A lower bound on the ¹D energy of Ga²⁷⁺, starting from three moments of the distance between electrons

In Ga²⁷⁺, N = 4 electrons move around a fixed nucleus of charge Z = 31. In atomic units their nonrelativistic Hamiltonian is H = Σ h_i + Σ 1/r_ij, with h = −½∇² − Z/r and the second sum over the 6 pairs. We bound E, the lowest energy with total spin S = 0, orbital angular momentum L = 2 and even parity, in the continuum and not just in a basis set. H conserves those and the z components of S and L, so we fix them all. States and levels of H always mean those of this sector. Working is shown rounded, but the final bounds have been verified in interval arithmetic from the exact integrals. Bounds on E are rounded outwards, and the windows between them come from the printed numbers. Some other working uses unrounded values, so its last digits may not match, and a number printed as zero may only be small.

Shells and pairs
The levels of h are −Z²/2n², which is −480.5 for the K shell (1s) and −120.125 for the L shell (2s and 2p). Call everything orthogonal to them external, or X. There h ≥ −Z²/18 = −53.4. The lowest occupation of the shells is K²L², with a one-electron energy of −(5/4)Z² = −1201.25. Its only ¹D term comes from the configuration 1s² 2p².

The mean of any function of r₁₂ in a pair state is a combination of the direct and exchange radial integrals F^k and G^k of its k-th Legendre component. For Z = 1 these are:
integral | r₁₂ | 1/r₁₂ | 1/r₁₂²
F⁰(1s,1s) | 35/16 | 5/8 | 2/3
F⁰(1s,2s) | 1007/162 | 17/81 | 0.09007
G⁰(1s,2s) | −896/19683 | 16/729 | 512/10935
F⁰(1s,2p) | 2549/486 | 59/243 | 0.08833
G¹(1s,2p) | −896/2187 | 112/2187 | 256/3645
F⁰(2p,2p) | 1815/256 | 93/512 | 11/210
F²(2p,2p) | −165/256 | 45/512 | 2/21

They scale as 1/Z, Z and Z². Here are the pair states at Z = 31, with the mean number of pairs that the ¹D term has in each.
pair | number | integrals | ⟨r₁₂⟩ | ⟨1/r₁₂⟩ | ⟨1/r₁₂²⟩
1s² ¹S | 1 | F⁰ | 0.07056 | 19.38 | 640.7
1s2s ¹S | 0 | F⁰ + G⁰ | 0.1990 | 7.187 | 131.6
1s2s ³S | 0 | F⁰ − G⁰ | 0.2020 | 5.826 | 41.56
1s2p ¹P° | 1 | F⁰ + (1/3)G¹ | 0.1648 | 8.056 | 107.4
1s2p ³P° | 3 | F⁰ − (1/3)G¹ | 0.1736 | 6.998 | 62.39
2p² ¹D | 1 | F⁰ + (1/25)F² | 0.2279 | 5.740 | 54.00

The upper bound
Summed over the pairs, the repulsion is 19.38 + 8.056 + 3·6.998 + 5.740 = 54.2, so the hydrogenic state has the energy −1147.1. With Z − q in place of Z in its orbitals, it has −(5/4)(Z² − q²) + 1.747(Z − q). That is least at q = 0.699, and gives E ≤ −1147.6. Hydrogenic orbitals with the separate charges 30.6 for 1s and 29 for 2p give E ≤ −1148.2.

A first lower bound
Bazley's inequality says that 1/r₁₂ ≥ Π(Π r₁₂ Π)⁻¹Π for any projector Π on pair states. For each pair we may choose Π according to where the other electrons are, since that commutes with everything that acts on the pair. Take Π to project on the KK, KL or LL pair states, whichever makes the number of K electrons 2. The resulting Hamiltonian conserves the occupation of the shells. With two K electrons, each pair within the K and L shells keeps a repulsion of 1/⟨r₁₂⟩. All other pairs keep nothing.

In K²L² the repulsion kept is 14.17 + 6.069 + 3·5.761 + 4.388 = 41.9, which gives an energy of −1159.3. In K²LX, the K and L electrons must have spin 1/2. Of such terms, 1s² 2s ²S keeps the least repulsion, 14.17 + (1/2)·5.024 + (3/2)·4.951 = 24.1. In the same way, each other occupation that occurs in the sector has a floor under its energy.
occupation | one-electron energy ≥ | lowest term | repulsion kept | floor
K²LX | −1134.5 | 1s² 2s ²S | 24.1 | −1110.4
K²X² | −1067.8 | 1s² ¹S | 14.2 | −1053.6
KL³ | −840.9 | – | 0 | −840.9
KL²X | −774.1 | – | 0 | −774.1
KLX² | −707.4 | – | 0 | −707.4
L⁴ | −480.5 | – | 0 | −480.5
L³X | −413.8 | – | 0 | −413.8
L²X² | −347.0 | – | 0 | −347.0
Of the remaining occupations that symmetry doesn't rule out, KX³ has the lowest floor, −640.7.
Every floor is higher, so E ≥ −1159.4.

Spending the spare energy
The other occupations have energy to spare, and we can trade it for more repulsion in the lowest one. Write V = 1/r₁₂, W = Π(Π r₁₂ Π)⁻¹Π and Q = 1 − Π. Bazley's inequality loses Δ = ΠVΠ − W. For any operator Y, expanding (1 − r₁₂Y)†V(1 − r₁₂Y) ≥ 0 gives V ≥ Y + Y† − Y†r₁₂Y. With Y = (1 − τ)W + τVΠ, that is V ≥ ΠVΠ − (1 − τ)²Δ + τ(QVΠ + ΠVQ). The last term takes the pair out of Π, and we remove it by completing a square with any κ > 0:
V ≥ ΠVΠ − (1 − τ)²Δ − τ²σ²/κ − κQ, where σ² = ΠV²Π − (ΠVΠ)².
The best τ is Δκ/(Δκ + σ²), which recovers τΔ. In return, a pair that is outside Π now attracts with strength κ. We use this only where the other electrons' shells are those of K²L² less a pair in Π, with its own κ and τ for KK, KL and LL pairs, and keep Bazley's inequality elsewhere.

For example, 1s2p ³P° has Δ = 6.998 − 1/0.1736 = 1.24 and σ² = 62.39 − 6.998² = 13.4. For small κ a class of pairs recovers about κΔ²/σ². Q can be divided as well. Let a pair with both electrons external pay κ′ in place of κ. If σ′² is the share of σ² that comes from such states, then σ²/κ becomes (σ² − σ′²)/κ + σ′²/κ′. Finding σ′² takes further exact integrals, beyond the three moments. Summed over the pairs:
pairs | Δ | σ² | σ′² | Δ²/σ²
KK | 5.20 | 265 | 184 | 0.10
KL | 5.70 | 82.7 | 30.8 | 0.39
LL | 1.35 | 21.1 | 12.3 | 0.087

Each other occupation pays for every pair whose removal leaves the same shells as removing a pair from K²L². Its spare energy, the height of its floor above −1159.3, has to cover both that payment and the gain in the bound.
occupation | spare energy | payment
K²LX | 48.9 | 2κ_KL + κ_LL
K²X² | 105.7 | κ′_LL
KL³ | 318.5 | 3κ_KK + 3κ_KL
KL²X | 385.2 | κ_KK + 2κ_KL
KLX² | 451.9 | κ′_KL
L⁴ | 678.8 | 6κ_KK
L³X | 745.6 | 3κ_KK
L²X² | 812.3 | κ′_KK

The occupation with the least to spare for each payment is K²LX. A unit of its spare energy buys at first 0.39/2 = 0.20 from KL pairs or 0.087 from LL pairs, if κ′ = κ. It pays nothing for KK pairs, so only the other occupations limit κ_KK. We optimize the prices in several forms, to two digits, and note which occupation has the least left over.
form | κ_KK | κ_KL | κ_LL | κ′_KK | κ′_KL | κ′_LL | least left over | gain
all equal | 14 | 14 | 14 | 14 | 14 | 14 | K²LX | 4.6
only KK pairs | 100 | 0 | 0 | 100 | 0 | 0 | KL³ | 3.4
only KK and KL pairs | 82 | 21 | 0 | 82 | 21 | 0 | K²LX | 6.6
only KK and LL pairs | 100 | 0 | 44 | 100 | 0 | 44 | K²LX | 4.4
κ′ = κ in each class | 87 | 16 | 8.8 | 87 | 16 | 8.8 | K²LX | 6.8
all free | 87 | 16 | 8.2 | 800 | 440 | 97 | K²X² | 8.6

The proof
KK pairs: σ²/κ is 81.2/87 + 184/800 = 1.16, so take τ = 0.82 ≈ 5.20/(5.20 + 1.16). The loss is 0.18²·5.20 + 0.82²·1.16 = 0.951.
KL pairs: σ²/κ is 52.0/16 + 30.8/440 = 3.32, so take τ = 0.63 ≈ 5.70/(5.70 + 3.32). The loss is 0.37²·5.70 + 0.63²·3.32 = 2.10.
LL pairs: σ²/κ is 8.71/8.2 + 12.3/97 = 1.19, so take τ = 0.53 ≈ 1.35/(1.35 + 1.19). The loss is 0.47²·1.35 + 0.53²·1.19 = 0.633.
So K²L² keeps a repulsion of 54.2 − 3.7 = 50.5, for an energy of −1150.8. After paying, the lowest other floors are −1053.6 − 97 = −1150.6 for K²X², −1110.4 − 2·16 − 8.2 = −1150.6 for K²LX and −840.9 − 3·87 − 3·16 = −1149.9 for KL³.

Result
−1150.8 ≤ E ≤ −1148.2. The window of 2.6 is 4.8% of the hydrogenic state's repulsion, where Bazley's inequality alone left 11.2. For comparison, we try the hydrogenic states of four other terms, each at its best q. Two come out below our window, and the higher of those is 1s² 2s 2p ³P°. It has a repulsion of 1.624Z, so with q = 0.650 its energy is at most −1151.4. That proves that the lowest ¹D state lies at least 0.6 above the lowest ³P° state.